The best shape of cluster for the Hubbard model on the cross-linked ladder at n = 1

Spin-½ electrons move on an infinite one-dimensional lattice with sites A and B in each cell. Each cell's bonds, with the far end's cell offset in brackets, are of three types:
  α (legs): A–A(1), B–B(1), with t = 1
  β (rungs): A–B, with t = 1.5
  γ (diagonals): A–B(1), B–A(1), with t = 0.5
Each site has five bonds.

  H = −Σ_bonds t T_ij + Σ_sites U d_i,

with T_ij = Σ_σ (c†_iσ c_jσ + h.c.), n_i = n_i↑ + n_i↓ and d_i = n_i↑ n_i↓. Here U = 4. There is n = 1 electron per site, and e is the ground-state energy per site.

Which of these clusters of five sites gives the highest lower bound on e? Sites are named by position, so B1 is site B of cell 1.
  (a) A0 B0 A1 B2 A3
  (b) A0 B0 A1 A2 B3
  (c) A0 B0 A1 B2 B3
  (d) A0 B0 A1 A2 A3
  (e) A0 A1 B1 B2 A3
  (f) A0 A1 B1 A2 A3
  (g) A0 A1 B1 B2 B3
  (h) A0 B0 A1 A2 B2
  (i) A0 B0 A1 B1 A2

Bounds are rounded outwards (lower ones down, upper ones up). Gaps come from the printed numbers.

Averaging a ground state over the lattice's symmetries keeps its energy and gives equivalent terms equal means. All sites are equivalent. So if a cluster operator h has the same total coefficient, for each type of term, as one cell of H − μ Σ n_i, then 2e − 2μ = ⟨h⟩, which is at least the lowest level λ of h over all sectors of particle number and Sᶻ. Each bound has its own best μ, and a cluster's means refer to a mixture of the lowest states of h with the right density. A cell has two α bonds, one β bond and two γ bonds, so with the sites numbered as listed, equal weights are:
cluster | bonds | shape | weight of a bond (α, β, γ) | of a site
(a) | α 13, β 12, γ 23 34 45 | triangle, two dangling sites | 2, 1, 2/3 | 2/5
(b) | α 13 34, β 12, γ 23 45 | triangle, two dangling sites | 1, 1, 1 | 2/5
(c) | α 13 45, β 12, γ 23 34 | triangle, two dangling sites | 1, 1, 1 | 2/5
(d) | α 13 34 45, β 12, γ 23 | triangle, two dangling sites | 2/3, 1, 2 | 2/5
(e) | α 12 34, β 23, γ 13 24 45 | two triangles, one dangling site | 1, 1, 2/3 | 2/5
(f) | α 12 24 45, β 23, γ 13 34 | two triangles, one dangling site | 2/3, 1, 1 | 2/5
(g) | α 12 34 45, β 23, γ 13 24 | two triangles, one dangling site | 2/3, 1, 1 | 2/5
(h) | α 13 34, β 12 45, γ 23 35 | two triangles | 1, 1/2, 1 | 2/5
(i) | α 13 24 35, β 12 34, γ 14 23 45 | five triangles | 2/3, 1/2, 2/3 | 2/5

Upper bounds come from trial states. Uncorrelated sites, filled at random so as to minimize just the on-site terms, have energy 0. A Hartree–Fock state in a doubled cell (local spins up to 0.34, hardly any net spin) gives e ≤ −0.8389. Matrix-product states of bond dimension 16, 40 and 100 give e ≤ −0.9005, −0.9204 and −0.9225. A gap is the distance from a lower bound to −0.9225, relative to the energy 0.9225 gained over the uncorrelated sites.

Each bound is at its best μ. N lists the particle numbers in one optimal mixture, with uncertified probabilities.
cluster | equal weights | optimized weights | gap | N | seconds
(a) | −2.2113 | −1.6858 | 83% | 3 (0.141), 4 (0.033), 5 (0.519), 6 (0.291), 7 (0.014), others (0.002) | 0.5
(b) | −2.1212 | −1.6313 | 77% | 4 (0.179), 5 (0.641), 6 (0.178), others (0.002) | 0.4
(c) | −2.1472 | −1.6858 | 83% | 3 (0.017), 4 (0.131), 5 (0.729), 6 (0.078), 7 (0.036), 8 (0.007), others (0.002) | 0.4
(d) | −1.9876 | −1.6063 | 74% | 4 (0.048), 5 (0.905), 6 (0.047) | 0.3
(e) | −1.8872 | −1.6571 | 80% | 4 (0.17), 5 (0.66), 6 (0.17) | 0.3
(f) | −1.7989 | −1.3706 | 49% | 4 (0.097), 5 (0.806), 6 (0.097) | 0.4
(g) | −1.8021 | −1.5168 | 64% | 4 (0.04), 5 (0.92), 6 (0.04) | 0.3
(h) | −1.6426 | −1.5871 | 72% | 5 | 0.2
(i) | −1.2596 | −1.1134 | 21% | 4 (0.015), 5 (0.970), 6 (0.015) | 0.4

Cluster (i) is best either way. Reweighting helps (a) most, by 0.5255.

The weights of (c), at μ = 3.97, round to
  h = −2 T_13 − 1.5 T_12 − T_23 + 6.99 d_1 − 0.1 d_2 + 1.11 d_3 − 5.48 n_1 − 0.66 n_2 − 1.8 n_3.
With 0, 1, 2, … electrons the lowest levels are about 0.00, −6.87, −11.316, −11.316, −11.316, −11.316, −11.316, −11.311, −11.309, −10.77, −7.88. The proved minimum gives e ≥ [−11.3161 + 3.97 × 2]/2 ≥ −1.6881. A separate certificate, not shown, has less rounded coefficients, and its own minimum over all particle numbers gives −1.6858.

The weights of (f), at μ = 3.09, round to
  h = −0.98 T_12 − T_24 − 0.02 T_45 − 1.5 T_23 − 0.5 T_13 − 0.5 T_34 + 0.36 d_1 + 5.29 d_2 + 1.83 d_3 + 0.53 d_4 − 0.01 d_5 − 0.23 n_1 − 3.76 n_2 − 1.86 n_3 − 0.33 n_4.
The levels are about 0.00, −5.10, −8.61, −8.86, −8.920, −8.922, −8.925, −8.87, −8.21, −7.13, −4.36. The proved minimum gives e ≥ [−8.9250 + 3.09 × 2]/2 = −1.3725. A separate certificate with less rounded coefficients gives −1.3706.

For (i), at μ = 2.76, h is the sum over rows of the coefficient times the average of the operators.
operators | equal share | mean at equal shares (uncertified) | optimized coefficient, rounded
T_ij on α bonds, total −2:
  T_13 | 1/3 | 0.66 | −1.01
  T_24 | 1/3 | 0.93 | −0.62
  T_35 | 1/3 | 1.48 | −0.37
T_ij on β bonds, total −1.5:
  T_12 | 1/2 | 1.27 | −0.64
  T_34 | 1/2 | 0.73 | −0.86
T_ij on γ bonds, total −1:
  T_14 | 1/3 | −0.02 | −0.46
  T_23 | 1/3 | 0.09 | −0.49
  T_45 | 1/3 | 0.24 | −0.05
d_i, total 8:
  d_1 | 1/5 | 0.14 | 1.34
  d_2 | 1/5 | 0.14 | 1.6
  d_3 | 1/5 | 0.14 | 4.37
  d_4 | 1/5 | 0.13 | 0.89
  d_5 | 1/5 | 0.16 | −0.2
n_i, total −5.52:
  n_1 | 1/5 | 1.00 | −1.04
  n_2 | 1/5 | 0.97 | −1.17
  n_3 | 1/5 | 0.94 | −2.6
  n_4 | 1/5 | 1.03 | −0.82
  n_5 | 1/5 | 1.06 | 0.11
The levels are about 0.00, −3.80, −6.78, −7.43, −7.748, −7.747, −7.752, −7.35, −6.70, −5.51, −3.04. The proved minimum gives e ≥ [−7.7519 + 2.76 × 2]/2 ≥ −1.1160. A separate certificate with less rounded coefficients gives −1.1134. Equal weights let ⟨T_35⟩ exceed ⟨T_13⟩ by 0.82, and the optimum brings both to about 1.06.

The gap 0.1909 of (i) splits among the terms of H by the difference of their uncertified means:
term | coefficient per site | mean in the bound | in the best trial state | part of the gap
T_ij on α bonds | −1 | 1.06007 | 0.52902 | 0.5311
T_ij on β bonds | −0.75 | 0.74041 | 1.12178 | −0.2860
T_ij on γ bonds | −0.5 | 0.03436 | 0.01179 | 0.0113
d_i | 4 | 0.12981 | 0.11342 | −0.0656
These approximate parts add up to 0.1908.

Two shapes can share H, each adding its own λ. Pairing (i) with (a), (b), (c), (d), (e), (f), (g) or (h) gains nothing at this precision.

Result: −1.1134 ≤ e ≤ −0.9225, a gap of 21%. The lower bound comes from the separate certificate for cluster (i). The best mean-field energy found, −0.8389, is too high by 0.0836 to 0.2745.

With U tripled, the optimized bounds become (a) −0.8490, (b) −0.7813, (c) −0.8490, (d) −0.7780, (e) −0.7947, (f) −0.5952, (g) −0.7067, (h) −0.7459 and (i) −0.5207, so the lead is unchanged.